Positive operators on two qubits: is AB + BA ≥ 0?

X, Y, Z are Pauli matrices, and a string is a product of them. Show that A and B are nonnegative, and decide whether AB + BA ≥ 0, as it would be for numbers.
  (a) A = 5 + Z₁ + 4X₁X₂; B = 5 − Z₁ − 4X₂
  (b) A = 3 − 2Z₁ − X₁X₂; B = 4 + Z₁ + 3X₂
  (c) A = 4 − 3Z₁ − 2X₁X₂; B = 3 + Z₁ − 2X₂
  (d) A = 3 − Z₁ − 2X₁X₂; B = 5 − 4Z₁ − X₂

Bounds are rounded outwards (lower ones down, upper ones up).

(a) A sum Σ aP of mutually anticommuting strings squares to Σ a², so it is at least −√(Σ a²). Splitting the terms into such groups,
  Z₁ + 4X₁X₂ ≥ −√(1 + 16) = −√17
and A ≥ 5 − √17 ≥ 0.87. Likewise
  −Z₁ − 4X₂ ≥ −5 (term by term)
and B ≥ 0. If A and B commuted, that would settle it. But AB − BA = 8iY₁X₂.

Anticommuting pairs drop out of the symmetric product: AB + BA = 48 − 8Z₁X₂ − 32X₁ + 40X₁X₂ − 40X₂. The question is whether M = AB + BA = 48 + 8H is nonnegative, where H = −Z₁X₂ − 4X₁ + 5X₁X₂ − 5X₂.

Take these blocks side by side (unnormalized, with Z = 1 on ↑):
  2|↑⟩ − |↓⟩ on site 1, with ⟨X₁⟩ = −4/5, ⟨Z₁⟩ = 3/5
  |↑⟩ + |↓⟩ on site 2, with ⟨X₂⟩ = 1
A term's mean is the product of its parts' means in the blocks. This gives ⟨H⟩ = −3/5 − 4·(−4/5) + 5·(−4/5) − 5 = −32/5 = −6.4. Then ⟨M⟩ = 48 + 8·(−6.4) = −3.2, so the inequality is false. M's least eigenvalue (uncertified) is about −3.314.

(b) Grouping the terms,
  −2Z₁ − X₁X₂ ≥ −√(4 + 1) = −√5
and A ≥ 3 − √5 ≥ 0.76. Likewise
  Z₁ + 3X₂ ≥ −4 (term by term)
and B ≥ 0. But AB − BA = 2iY₁X₂.

Now AB + BA = 20 − 12Z₁X₂ − 10Z₁ − 6X₁ − 8X₁X₂ + 18X₂. The question is whether M = AB + BA = 20 + 2H is nonnegative, where H = −6Z₁X₂ − 5Z₁ − 3X₁ − 4X₁X₂ + 9X₂.

Take these blocks side by side:
  |↑⟩ − 2|↓⟩ on site 1, with ⟨X₁⟩ = −4/5, ⟨Z₁⟩ = −3/5
  |↑⟩ − |↓⟩ on site 2, with ⟨X₂⟩ = −1
This gives ⟨H⟩ = −6·(−3/5)·(−1) − 5·(−3/5) − 3·(−4/5) − 4·(−4/5)·(−1) + 9·(−1) = −52/5 = −10.4. Then ⟨M⟩ = 20 + 2·(−10.4) = −0.8, so the inequality is false. M's least eigenvalue is about −0.828.

(c) Grouping the terms,
  −3Z₁ − 2X₁X₂ ≥ −√(9 + 4) = −√13
and A ≥ 4 − √13 ≥ 0.39. Likewise
  Z₁ − 2X₂ ≥ −3 (term by term)
and B ≥ 0. But AB − BA = 4iY₁X₂.

Now AB + BA = 18 + 12Z₁X₂ − 10Z₁ + 8X₁ − 12X₁X₂ − 16X₂. The question is whether M = AB + BA = 18 + 2H is nonnegative, where H = 6Z₁X₂ − 5Z₁ + 4X₁ − 6X₁X₂ − 8X₂.

Take these blocks side by side:
  2|↑⟩ + 3|↓⟩ on site 1, with ⟨X₁⟩ = 12/13, ⟨Z₁⟩ = −5/13
  |↑⟩ + |↓⟩ on site 2, with ⟨X₂⟩ = 1
This gives ⟨H⟩ = 6·(−5/13) − 5·(−5/13) + 4·(12/13) − 6·(12/13) − 8 = −133/13 ≤ −10.2307. Then ⟨M⟩ = 18 + 2·(−133/13) = −32/13 ≤ −2.4615, so the inequality is false. M's least eigenvalue is about −2.472.

(d) Grouping the terms,
  −Z₁ − 2X₁X₂ ≥ −√(1 + 4) = −√5
and A ≥ 3 − √5 ≥ 0.76. Likewise
  −4Z₁ − X₂ ≥ −5 (term by term)
and B ≥ 0. But AB − BA = −16iY₁X₂.

Now AB + BA = 38 + 2Z₁X₂ − 34Z₁ + 4X₁ − 20X₁X₂ − 6X₂. The question is whether M = AB + BA = 38 + 2H is nonnegative, where H = Z₁X₂ − 17Z₁ + 2X₁ − 10X₁X₂ − 3X₂.

Take these blocks side by side:
  4|↑⟩ + |↓⟩ on site 1, with ⟨X₁⟩ = 8/17, ⟨Z₁⟩ = 15/17
  |↑⟩ + |↓⟩ on site 2, with ⟨X₂⟩ = 1
This gives ⟨H⟩ = 15/17 − 17·(15/17) + 2·(8/17) − 10·(8/17) − 3 = −355/17 ≤ −20.8823. Then ⟨M⟩ = 38 + 2·(−355/17) = −64/17 ≤ −3.7647, so the inequality is false. M's least eigenvalue is about −3.777.